Deep tunnelling of CF₃ in trifluoroacetic acid

The CF₃ group of trifluoroacetic acid (SMILES O=C(O)C(F)(F)F), with the dihedral O–C–O–H near 0°, turns about its C–C bond. In cm⁻¹, on 2π-periodic functions,

H = −0.59 d²/dφ² + V, V = 206(1 − cos 3φ)/2 − 9(1 − cos 6φ)/2.

V was fitted to MP2/def2-TZVP energies along a relaxed scan, and F = 0.59 comes from the reduced moment of inertia; the rounded numbers define H.

The ground state, of energy E₀, has period 2π/3. The lowest level whose state gains a phase exp(2πi/3) over that angle lies higher by δ. Bound δ without subtracting two energies. All claims are about this model, not about experiment.

Bounds on E₀, δ and the integrals M and R are rounded outwards (lower ones down, upper ones up), but the tabulated q± and ψ± to the nearest. Ratios, percentages and bounds on δ come from the printed numbers.

Put θ = 3φ, let ψ be the ground state, and write M = ∫ψ² dθ and R = ∫ψ⁻² dθ over one period. Write the other state as fψ, with f(θ + 2π) = exp(2πi/3)f(θ). Then δ = min 5.31∫ψ²|f′|²/∫ψ²|f|². Over any period f changes by √3|f|, so by Cauchy–Schwarz 3|f|² ≤ R∫ψ²|f′|², and δ ≥ 15.93/(MR). Since 4·9 < 206, V rises all the way from θ = 0 to π, and ψ falls. Now try f = 1 + (exp(2πi/3) − 1)t, with t(θ) = R⁻¹∫₀^θ ψ⁻². It has |f|² = 1 − 3t(1 − t), and ψ²t ≤ θ/R up to π, so ∫ψ²|f|² ≥ M − 3π²/R and δ ≤ 15.93/(MR − 3π²).

A rough E₀ is enough. With c = cos θ, exp(2.73c) has local energy 54.4251 − 88.5037c + 48.5749c² ≥ 14.11, which is Barta's lower bound. The state cos^10(θ/2) has ⟨c⟩ = 10/11 and energy 5.31·10²/76 + 206/22 − 9·21/(11·12) ≈ 6.987 + 9.364 − 1.432. So 14.11 ≤ E₀ ≤ 14.92.

Start at the barrier top with ψ = 1, ψ′ = 0, and follow ψ″ = qψ, q = (V − E₀)/5.31, into the well. By Sturm's comparison a larger q makes ψ larger. On 4 steps of 45°, use q₊ = (max V − 14.11)/5.31 or q₋ = (min V − 14.92)/5.31, with values of ψ± at each step's end:

θ | V | q₋ | q₊ | ψ₋ | ψ₊
180° to 135° | 206.0 to 171.3 | 29.46 | 36.14 | 35.5 | 56.2
135° to 90° | 171.3 to 94.0 | 14.89 | 29.61 | 884 | 4240
90° to 45° | 94.0 to 25.7 | 2.024 | 15.05 | 4770 | 107000
45° to 0° | 25.7 to 0.0 | −2.810 | 2.177 | held | 593000

The first entries are cosh(5.427π/4) and cosh(6.011π/4). ψ₋ is held constant from the step on which it would turn down, since the true ψ keeps rising. Integrating exactly, M ≤ 2∫ψ₊² ≤ 1.90×10¹¹ and R ≤ 2∫ψ₋⁻² ≤ 0.369, which already proves δ ≥ 2.27×10⁻¹⁰ cm⁻¹. The table refines the steps, and its starred rows use 14.8788 ≤ E₀ ≤ 14.8789, from 13 plane waves and a Schur complement.

steps | M | R | δ | upper/lower | time
4 | [4.82×10⁷, 1.90×10¹¹] | [0.332, 0.369] | [2.27×10⁻¹⁰, 9.96×10⁻⁷] | 4400 | <1 ms
20 | [2.14×10⁹, 1.19×10¹⁰] | [0.3330, 0.3356] | [3.98×10⁻⁹, 2.24×10⁻⁸] | 5.6 | 2 ms
100 | [4.10×10⁹, 6.34×10⁹] | [0.33331, 0.33431] | [7.51×10⁻⁹, 1.17×10⁻⁸] | 1.56 | 7 ms
500 | [4.66×10⁹, 5.59×10⁹] | [0.33340, 0.33418] | [8.52×10⁻⁹, 1.03×10⁻⁸] | 1.21 | 40 ms
2500 | [4.78×10⁹, 5.45×10⁹] | [0.33342, 0.33416] | [8.74×10⁻⁹, 1.00×10⁻⁸] | 1.14 | 200 ms
2500* | [4.814×10⁹, 4.877×10⁹] | [0.334104, 0.334116] | [9.77×10⁻⁹, 9.91×10⁻⁹] | 1.014 | 200 ms
20000* | [4.8419×10⁹, 4.8498×10⁹] | [0.3341094, 0.3341110] | [9.831×10⁻⁹, 9.848×10⁻⁹] | 1.0017 | 1.5 s

At 2500 steps the rough E₀ accounts for 89% of ln(upper/lower). In the end E₀ is known to 0.0001 cm⁻¹ and δ to 1.7×10⁻¹¹, or 0.17% of itself; subtraction would need both levels to 13 digits (uncertified, it gives 9.8392×10⁻⁹). Half a tunnelling period of the CF₃ group in trifluoroacetic acid is about 0.0017 s. Mathieu's deep-well formula 31.86·√(2/π)·s^(3/4)·exp(−4√s), with s = 206/5.31 ≈ 38.7947 and the term −9(1 − cos 6φ)/2 ignored, gives 5.98×10⁻⁹, or 0.608 times the lower bound.

Gaps and ratios use the printed bounds unless stated. Intermediate decimals and uncertified values are each rounded from full precision. The final bounds are the row with 20000 steps, and the worked staircase is the first row.